Quantum free energy of a tilted quartic well at T = 1

With ħ and Boltzmann's constant 1, H = p²/2 + V on the whole line, and V = (1/2)x⁴ + (1/2)x² + 2x. Bound F = −T ln Z, where Z = tr e^(−H/T).

Bounds are rounded outwards (lower ones down, upper ones up), and the gaps between them come from the printed numbers, unless stated otherwise.

Take a Gaussian state centred at −4/7 with variances 2/7 in x and 4/3 in p. By Wick, ⟨x⁴⟩ = 2188/2401 and ⟨x²⟩ = 30/49, so ⟨H⟩ = 2/3 + 1094/2401 + 15/49 − 8/7 = 2057/7203. The variances' product is (n + ½)² = 8/21, and that Bose occupation n gives the entropy S = (n + 1)ln(n + 1) − n ln n ≈ 0.3751. Any state has ⟨H⟩ − TS ≥ F (Gibbs–Bogoliubov), so F ≤ −0.0895.

Oscillator states |n⟩ of frequency 11/5 about −3/5 have ⟨H⟩ ≈ 0.15496n² + 1.9731n + 0.031370, whose lowest values are 0.031, 2.159, 4.597, 7.345, 10.403. By Peierls's inequality their Boltzmann factors sum to at most Z, so all those with n ≤ 39 together give F ≤ −0.0909.

From below, V = (3/2)x² + 2x − 1/2 + P with P = (1/2)(x² − 1)² ≥ 0. Dropping P lowers every level, and leaves a harmonic well with floor −7/6 at −2/3 and ω² = 3. The floor plus T ln(2 sinh(ω/2T)), about −1.1667 + 0.6713, gives F ≥ −0.4954.

Golden–Thompson, tr e^(A+B) ≤ tr e^A e^B, puts F above its classical value: Z ≤ √(T/2π) ∫e^(−V/T). The first factor is 0.39894, and interval arithmetic puts the integral at most 3.4666, so F ≥ −0.3243. Keeping ω²(x + 2/3)²/2 with the kinetic energy, for ω = 2, Mehler's kernel gives Z ≤ √(ω/(2π sinh(ω/T))) ∫exp((κ(x + 2/3)² − V)/T) with κ = ω²/2 − Tω tanh(ω/2T) ≈ 0.4768. The first factor is 0.29625, and with κ unrounded the integral is at most 3.996, so F ≥ −0.1688.

Jensen's inequality for paths about their centroid (Feynman–Hibbs) smears V with variance 1/(12T) = 1/12 into (1/2)x⁴ + (3/4)x² + 2x + 5/96. The same formula then bounds Z from below, with an integral of at least 2.8159, so F ≤ −0.1163. Binding paths to their centroid with frequency ω = 2 (Feynman–Kleinert) cuts the variance to v = (T/ω²)(u coth u − 1) ≈ 0.07826, where u = ω/2T, and adds T ln(sinh u/u) − ω²v/2 ≈ 0.00492. The potential is then about 0.5x⁴ + 0.7348x² + 2x + 0.05324. Unrounded, it gives an integral of at least 2.83787, so F ≤ −0.1241.

Another split, picked for its gap in a larger basis, is V = (7/2)x² + 2x − 9/2 + P with P = (1/2)(x² − 3)². Now keep P, and let Π project on the harmonic well's lowest states. The levels of ΠHΠ bound F from above. Replacing P by the smaller PΠ(ΠPΠ)⁻¹ΠP (Bazley–Fox) bounds it from below, and changes only finitely many harmonic levels, so the rest sum exactly. Gaps are relative to the estimated mean energy above V's minimum, Δ ≈ 1.39.
states | F ≥ | F ≤ | gap/Δ | time
2 | −0.306 | 0.049 | 26% | <0.01 s
4 | −0.1292 | −0.1225 | 0.48% | <0.01 s
6 | −0.1278 | −0.1265 | 0.094% | <0.01 s
8 | −0.127557 | −0.127507 | 0.0036% | <0.01 s
12 | −0.1275504 | −0.1275496 | 5.8×10⁻⁵% | <0.01 s
With 8 states the first levels lie in [0.0121, 0.0122], [2.0374, 2.0376], [4.136, 4.138], [6.429, 6.433], [8.89, 8.94]. With the first split, 12 states would leave an unrounded gap of 0.0010% of Δ.

These are the bounds on F over a range of temperatures, with each simple method's parameters chosen anew.
T | harmonic: F ≥ | classical: F ≥ | Mehler: F ≥ | 12 states | Gaussian: F ≤ | Peierls: F ≤ | Hibbs: F ≤ | Kleinert: F ≤
4 | −4.357 | −3.522 | −3.471 | [−3.454, −3.449] | −3.280 | −3.327 | −3.451 | −3.451
2 | −1.393 | −0.973 | −0.885 | [−0.861, −0.860] | −0.773 | −0.785 | −0.858 | −0.859
1 | −0.496 | −0.325 | −0.169 | [−0.128, −0.127] | −0.089 | −0.090 | −0.116 | −0.124
1/2 | −0.304 | −0.343 | −0.061 | [0.003, 0.004] | 0.024 | 0.025 | 0.063 | 0.013
1/4 | −0.282 | −0.532 | −0.090 | [0.012, 0.013] | 0.030 | 0.030 | 0.276 | 0.027